The transverse-field Ising model on a ring of 6 with a dangling site on each vertex, at Γ = 1

With Pauli matrices on 12 sites, H = C − Γ Σ Xᵢ and C = Σ J ZᵢZⱼ over 12 bonds:
J = 1 on 1–2, 1–6, 1–7, 2–3, 2–8, 3–4, 3–9, 4–5, 4–10, 5–6, 5–11, 6–12
Bound the lowest energy E₀.

Bounds are rounded outwards (lower ones down, upper ones up), and the values g(b) are rounded down before they are summed. Errors come from the printed bounds.

C is least, −12, in 2 configurations, such as {2,4,6,7,9,11} down. So −12 − 12×1 = −24 ≤ E₀ ≤ −12. Give each site half of its bonds' energy, of size at most ½Σ|J|. Xᵢ anticommutes with that, so E₀ ≥ −6×√(1² + 0.5²) − 6×√(1² + 1.5²) ≥ −17.525.

No off-diagonal element is positive, so E₀ ≥ min Hψ/ψ over configurations, for any ψ > 0 (Barta). Take ψ = r^(C/2) with r = 0.663. If flipping site i raises C by 2bᵢ, then Hψ/ψ = Σ g(bᵢ) with g(b) = −b/2 − 0.663ᵇ, which is at least −1.792 at b = 3, −1.163 at 1, −1.009 at −1, −1.932 at −3. The worst configuration at each value of C:
C | configurations | down spins of the worst | Hψ/ψ
−12 | 2 | {2,4,6,7,9,11} | 6g(3) + 6g(1) ≥ −17.73
−10 | 12 | {2,4,6,7,9} | 5g(3) + 6g(1) + g(−1) ≥ −16.947
−8 | 60 | {2,4,6,7} | 4g(3) + 6g(1) + 2g(−1) ≥ −16.164
−6 | 220 | {2,4,7,9,11} | 3g(3) + 7g(1) + g(−1) + g(−3) ≥ −16.458
−4 | 510 | {2,4,7,9} | 3g(3) + 5g(1) + 3g(−1) + g(−3) ≥ −16.15
−2 | 792 | {2,6,7} | 3g(3) + 3g(1) + 5g(−1) + g(−3) ≥ −15.842
0 | 904 | {3,7,8,10} | g(3) + 6g(1) + 3g(−1) + 2g(−3) ≥ −15.661
2 | 792 | {2,7,9} | g(3) + 5g(1) + 3g(−1) + 3g(−3) ≥ −16.43
4 | 510 | {2,7} | g(3) + 3g(1) + 5g(−1) + 3g(−3) ≥ −16.122
6 | 220 | {1} | g(3) + g(1) + 7g(−1) + 3g(−3) ≥ −15.814
8 | 60 | {7,8} | 2g(1) + 6g(−1) + 4g(−3) ≥ −16.108
10 | 12 | {7} | g(1) + 6g(−1) + 5g(−3) ≥ −16.877
12 | 2 | {} | 6g(−1) + 6g(−3) ≥ −17.646
So Barta's bound is E₀ ≥ −17.73.

The eigenvector certifies −15.73615 ≤ E₀ ≤ −15.73614. It has mean X ≈ 0.60, and weight ≈ 0.24 on the 2 minima of C. Optimized Barta and Rayleigh bounds, with sizes counted after symmetry, and errors from that upper end relative to the 3.73614 that it gains below −12:
  log ψ ∝ C (1 parameter): −17.717 (53%) and −15.223 (14%)
  a weight per bond (2 parameters): −17.271 (41%) and −15.275 (12%)
  + ZᵢZⱼ at distance 2 (4 parameters): −16.376 (17%) and −15.617 (3.2%)
  + all ZᵢZⱼ (10 parameters): −16.095 (9.6%) and −15.686 (1.3%)
  + any function of each bᵢ (11 parameters, 0.1 s): −15.979 (6.5%) and −15.703 (0.89%)
Minimizing ⟨H⟩ subject only to ⟨O†O⟩ ≥ 0 needs no enumeration. It gives −16.105 (9.9%; 32 moments) with O spanned by 1 and single Paulis, −16.105 (9.9%; 50 moments) with bond ZZ too and −15.797 (1.6%; 214 moments, 0.3 s) with all bond strings.

The two simple lower bounds at other fields, each retuned:
Γ | anticommutation ≥ | r | Barta ≥ | E₀ ≤
0.25 | −12.48 | 0.415 | −12.73 | −12.24
3 | −38.38 | 0.8507 | −38.40 | −37.01
10 | −120.75 | 0.9514 | −120.76 | −120.30